Barta's bound for the Heisenberg model on a 14-site fragment of the body-centred cubic lattice

For 14 spins 1/2, H = Σ Sᵢ·Sⱼ over 27 bonds: 1–3, 1–4, 1–6, 1–7, 2–4, 2–5, 2–7, 3–8, 3–10, 3–11, 4–8, 4–9, 4–11, 4–12, 5–9, 5–12, 6–10, 6–11, 7–11, 7–12, 8–13, 8–14, 9–14, 10–13, 11–13, 11–14, 12–14. Bound the lowest energy E with total Sᶻ = 0, and the step from E to the lowest energy with Sᶻ = 1.

Bounds are rounded outwards (lower ones down, upper ones up) unless marked “about”. Errors and the step's range come from the printed bounds.

Rotating the sublattice {1,2,8…12} by π about z (Marshall) makes every exchange element −1/2, so E ≥ min Hψ/ψ for any ψ > 0 on the 3432 configurations with 7 spins down. By Lieb–Mattis the ground state has spin (7 − 7)/2 = 0, so E is its energy. If a counts antiparallel bonds, ψ = 1 has Hψ/ψ = 6.75 − a. As a is at most 27 and averages 27×2×7×7/(14×13) = 189/13, −20.25 ≤ E ≤ −7.788.

Take ψ = tᵃ with t = 1.22. Exchanging an antiparallel bond's spins adds −½t^(the change in a) to the diagonal energy. The worst configuration at each a:
a | configurations | down spins of the worst | Hψ/ψ
27 | 2 | {1,2,8…12} | −6.75 − ½(4t⁻⁴ + 6t⁻⁵ + 6t⁻⁶ + 4t⁻⁷ + 6t⁻⁸ + t⁻¹⁰) ≥ −10.850
23 | 8 | {1,2,6,8,9,11,12} | −4.75 − ½(t⁴ + t⁻² + 2t⁻³ + 5t⁻⁴ + 3t⁻⁵ + 6t⁻⁶ + 2t⁻⁷ + 3t⁻⁸) ≥ −9.892
22 | 12 | {2,6,8…12} | −4.25 − ½(t⁵ + t⁻¹ + t⁻² + t⁻³ + 6t⁻⁴ + 6t⁻⁵ + 6t⁻⁶) ≥ −9.997
21 | 30 | {1,5,7…11} | −3.75 − ½(t² + 2t + 1 + 2t⁻¹ + t⁻² + t⁻³ + 7t⁻⁴ + 4t⁻⁵ + 2t⁻⁶) ≥ −10.269
20 | 56 | {1,4,5,8,10,11,12} | −3.25 − ½(2t³ + 4 + 2t⁻² + 2t⁻³ + 6t⁻⁴ + 3t⁻⁵ + t⁻⁶) ≥ −10.350
19 | 70 | {1,2,4,8,9,10,11} | −2.75 − ½(t⁸ + 2 + 2t⁻¹ + 2t⁻² + 2t⁻³ + 6t⁻⁴ + 3t⁻⁵ + t⁻⁶) ≥ −10.307
18 | 112 | {3…8,11} | −2.25 − ½(t⁴ + t³ + t² + 2t + 1 + t⁻¹ + 4t⁻² + 4t⁻³ + 3t⁻⁴) ≥ −10.262
17 | 298 | {1,2,4,8,9,10,12} | −1.75 − ½(t¹⁰ + 4t⁻¹ + 10t⁻² + 2t⁻³) ≥ −10.952
16 | 452 | {2,4,6,8,9,10,12} | −1.25 − ½(t⁶ + t⁴ + t³ + 3t + 3 + 2t⁻¹ + 4t⁻² + t⁻³) ≥ −10.683
15 | 602 | {1,2,4,7,8,9,10} | −0.75 − ½(t⁶ + 2t⁴ + 2t² + 2t + 3 + t⁻¹ + 3t⁻² + t⁻³) ≥ −10.516
14 | 656 | {1,2,4,6,8,9,10} | −0.25 − ½(2t⁶ + t⁵ + t² + 2t + 5 + 2t⁻¹ + t⁻²) ≥ −10.519
13 | 550 | {1,2,3,4,8,9,10} | 0.25 − ½(3t⁶ + 2t² + 4t + 4) ≥ −10.625
12 | 340 | {1,2,4,5,6,8,9} | 0.75 − ½(t⁶ + t⁴ + 4t³ + 3t² + t + 2) ≥ −9.481
11 | 152 | {1…5,8,9} | 1.25 − ½(t⁶ + 2t⁴ + 6t³ + 2t²) ≥ −9.550
10 | 68 | {1,2,3,5,6,7,10} | 1.75 − ½(t⁶ + t⁵ + 2t⁴ + t³ + 4t² + t) ≥ −7.961
9 | 18 | {1,2,3,6,7,10,11} | 2.25 − ½(2t⁶ + 2t⁴ + 3t² + 2t) ≥ −6.716
7 | 6 | {1,2,4,5,7,9,12} | 3.25 − ½(3t⁶ + 2t⁴ + 2t³) ≥ −5.728
So E ≥ −10.952. Raising t worsens the row a = 17, and lowering it a = 27. Numerically, those values of a hold 11% and 19% of the true state's weight.

For comparison, H is the sum of the stars of 3, 4 and 6 bonds around {1,2,8…12}, with the minima −(3 + 2)/4, −(4 + 2)/4 and −(6 + 2)/4, so E ≥ −3×1.25 − 3×1.5 − 2 = −10.25.

The eigenvector certifies −9.63235 ≤ E ≤ −9.63234. Barta's and Rayleigh's bounds, each optimized, with parameters counted after symmetry and errors relative to that upper end:
  tᵃ (1 parameter): −10.899 (13%) and −9.339 (3.0%)
  a factor per bond (9 parameters): −10.320 (7.1%) and −9.475 (1.6%)
  + pairs at distance 2 (20 parameters, 0.1 s): −10.081 (4.7%) and −9.559 (0.76%)
  + all pairs (26 parameters, 0.2 s): −10.001 (3.8%) and −9.576 (0.58%)
Rayleigh's best t is about 1.286, and at its unrounded value Barta's bound is about −13.0.

With 6 spins down, such functions give [−9.486, −9.022]. So by them alone the singlet–triplet gap lies between −9.486 + 9.576 = 0.09 and −9.022 + 10.001 = 0.979. That sector's eigenvector certifies [−9.05127, −9.05126], and the two eigenvectors narrow the difference to [0.58107, 0.58109].